An electron around a charged core in a spherical shell with a Neumann wall: local-energy bounds

In effective atomic units, H = −½∇² + 1/r acts in the 3D continuum region 2 < r < 6, with ψ = 0 at r = 2 and ∂ψ/∂r = 0 at r = 6. Bound E, the second level with ℓ = 2, from both sides. Levels are counted within that sector.

Bounds, including intermediate ones, are rounded outwards (lower ones down, upper ones up). Gaps and shortfalls come from the printed numbers.

Since 1/r ≥ 1/6, and the second level without it is at least 0.8777, E ≥ 1.044.

Put r = 2 + 4x and write the radial function as f(x)/r. On 0 < x < 1,
  Hf = [−(1 + 4x + 4x²)f″ + (40 + 32x)f]/(32 + 128x + 128x²).
The boundary conditions are f(0) = 0 and f′(1) = (2/3)f(1). Any such f with one simple node and a bounded local energy e = Hf/f is the second eigenfunction of H − e, with eigenvalue 0, so E lies between the extremes of e. The node is put at x = 8/11. For e to stay finite, f needs f″(0) = 0 and f″(8/11) = 0.

The simplest choice is f = 6656x − 27728x³ + 23463x⁴ − 3630x⁵ = x(8 − 11x)(832 + 1144x − 1893x² + 330x³). Then e = (13519 + 37242x + 4418x² − 18444x³ + 2640x⁴)/(6656 + 35776x + 48088x² − 21328x³ − 50016x⁴ + 10560x⁵), which is least near x = 0.67 and greatest at x = 0, so 0.95 ≤ E ≤ 2.04.

Degree 6 allows:
  f = x(8 − 11x)(64 + 88x + 135x² − 454x³ + 209x⁴) = 512x + 112x³ − 5117x⁴ + 6666x⁵ − 2299x⁶,
  f′ = 512 + 336x² − 20468x³ + 33330x⁴ − 13794x⁵,
  f″ = 672x − 61404x² + 133320x³ − 68970x⁴,
  (32 + 128x + 128x²)·Hf = 19808x + 75100x² + 114088x³ − 419790x⁴ − 154504x⁵ + 397232x⁶ − 73568x⁷,
  e = (1238 + 6396x + 15925x² − 4340x³ − 15624x⁴ + 3344x⁵)/(1024 + 5504x + 11888x² + 7008x³ − 17072x⁴ − 15680x⁵ + 13376x⁶).
Expand both polynomials in x^j(1 − x)^(6 − j):
j | numerator | denominator | ratio
0 | 1238 | 1024 | 1.209
1 | 13824 | 11648 | 1.187
2 | 66475 | 54768 | 1.214
3 | 148080 | 130080 | 1.138
4 | 149436 | 145680 | 1.026
5 | 62184 | 52416 | 1.186
6 | 6939 | 6048 | 1.147
The denominators are positive, so f has no other zero and e is a weighted mean of the ratios. Rows 4 and 2, rounded outwards, prove 1.025 ≤ E ≤ 1.214. Subdivision sharpens that to 1.108 ≤ E ≤ 1.209, with e least near x = 0.61.

Degree 10 does better:
  f = x(8 − 11x)(192 + 264x + 469x² − 1310x³ + 910x⁴ − 1789x⁵ + 2575x⁶ − 1475x⁷ + 297x⁸) = 1536x + 848x³ − 15639x⁴ + 21690x⁵ − 24322x⁶ + 40279x⁷ − 40125x⁸ + 18601x⁹ − 3267x¹⁰,
  f′ = 1536 + 2544x² − 62556x³ + 108450x⁴ − 145932x⁵ + 281953x⁶ − 321000x⁷ + 167409x⁸ − 32670x⁹,
  f″ = 5088x − 187668x² + 433800x³ − 729660x⁴ + 1691718x⁵ − 2247000x⁶ + 1339272x⁷ − 294030x⁸,
  (32 + 128x + 128x²)·Hf = 56352x + 216468x² + 330440x³ − 853292x⁴ − 141126x⁵ − 1880032x⁶ + 1714712x⁷ + 3608870x⁸ − 4720928x⁹ + 1640672x¹⁰ − 104544x¹¹,
  e = (3522 + 18372x + 45914x² + 9801x³ + 4656x⁴ − 111100x⁵ − 45593x⁶ + 162864x⁷ − 71120x⁸ + 4752x⁹)/(3072 + 16512x + 36688x² + 25952x³ − 39264x⁴ − 54224x⁵ − 15056x⁶ + 26704x⁷ + 75152x⁸ − 75392x⁹ + 19008x¹⁰).
Expand both polynomials in x^j(1 − x)^(10 − j):
j | numerator | denominator | ratio
0 | 3522 | 3072 | 1.1465
1 | 53592 | 47232 | 1.1347
2 | 369752 | 323536 | 1.1428
3 | 1461145 | 1282528 | 1.1393
4 | 3641723 | 3201792 | 1.1374
5 | 5896257 | 5164368 | 1.1417
6 | 6080254 | 5326976 | 1.1414
7 | 3842719 | 3357456 | 1.1445
8 | 1414049 | 1238656 | 1.1416
9 | 277655 | 242592 | 1.1445
10 | 22068 | 19152 | 1.1523
Rows 1 and 10, rounded outwards, prove 1.1346 ≤ E ≤ 1.1523. Subdivision sharpens that to 1.1397 ≤ E ≤ 1.1523, with e least near x = 0.21.

The next level in the sector is Δ ≈ 1.26 higher. Polynomials that share a numerical solution's node, near x = 0.7265, are fitted to flatten e about its energy. Checked exactly, they give:
degree | lower | upper | gap/Δ | seconds
7 | 1.113 | 1.163 | 0.040 | 0.02
9 | 1.1397 | 1.1448 | 0.0040 | 0.02
11 | 1.14200 | 1.14236 | 2.9e-4 | 0.02
13 | 1.142153 | 1.142199 | 3.7e-5 | 0.03
16 | 1.1421748 | 1.1421764 | 1.3e-6 | 0.05
19 | 1.142175575 | 1.142175623 | 3.8e-8 | 0.07

At E ≈ 1.1422 the eigenfunction's series begins x + 0.575x³ − 10.7x⁴ + 17.7x⁵, and f/1536 begins x + 0.552x³ − 10.2x⁴ + 14.1x⁵. The printed f of degree 10 has ⟨r⟩ ≈ 4.026, against 4.027 for the eigenfunction (both uncertified). Its bounds are 0.010 Δ apart, while its mean energy is only 2.3e-6 Δ below E (from unrounded values). With the node held at 8/11, the fit of degree 19 gives only 1.1399 ≤ E ≤ 1.1492, a gap of 0.0074 Δ. The comparison bound falls short of the best upper bound by 0.078 Δ (potential's minimum).

Local-energy bounds on the lowest level at four values of ℓ:
ℓ | lower | upper
0 | 0.2359 | 0.2360
1 | 0.2787 | 0.2788
2 | 0.3620 | 0.3621
3 | 0.4826 | 0.4827
So E lies above the lowest levels of ℓ = 0, 1, 2 and 3.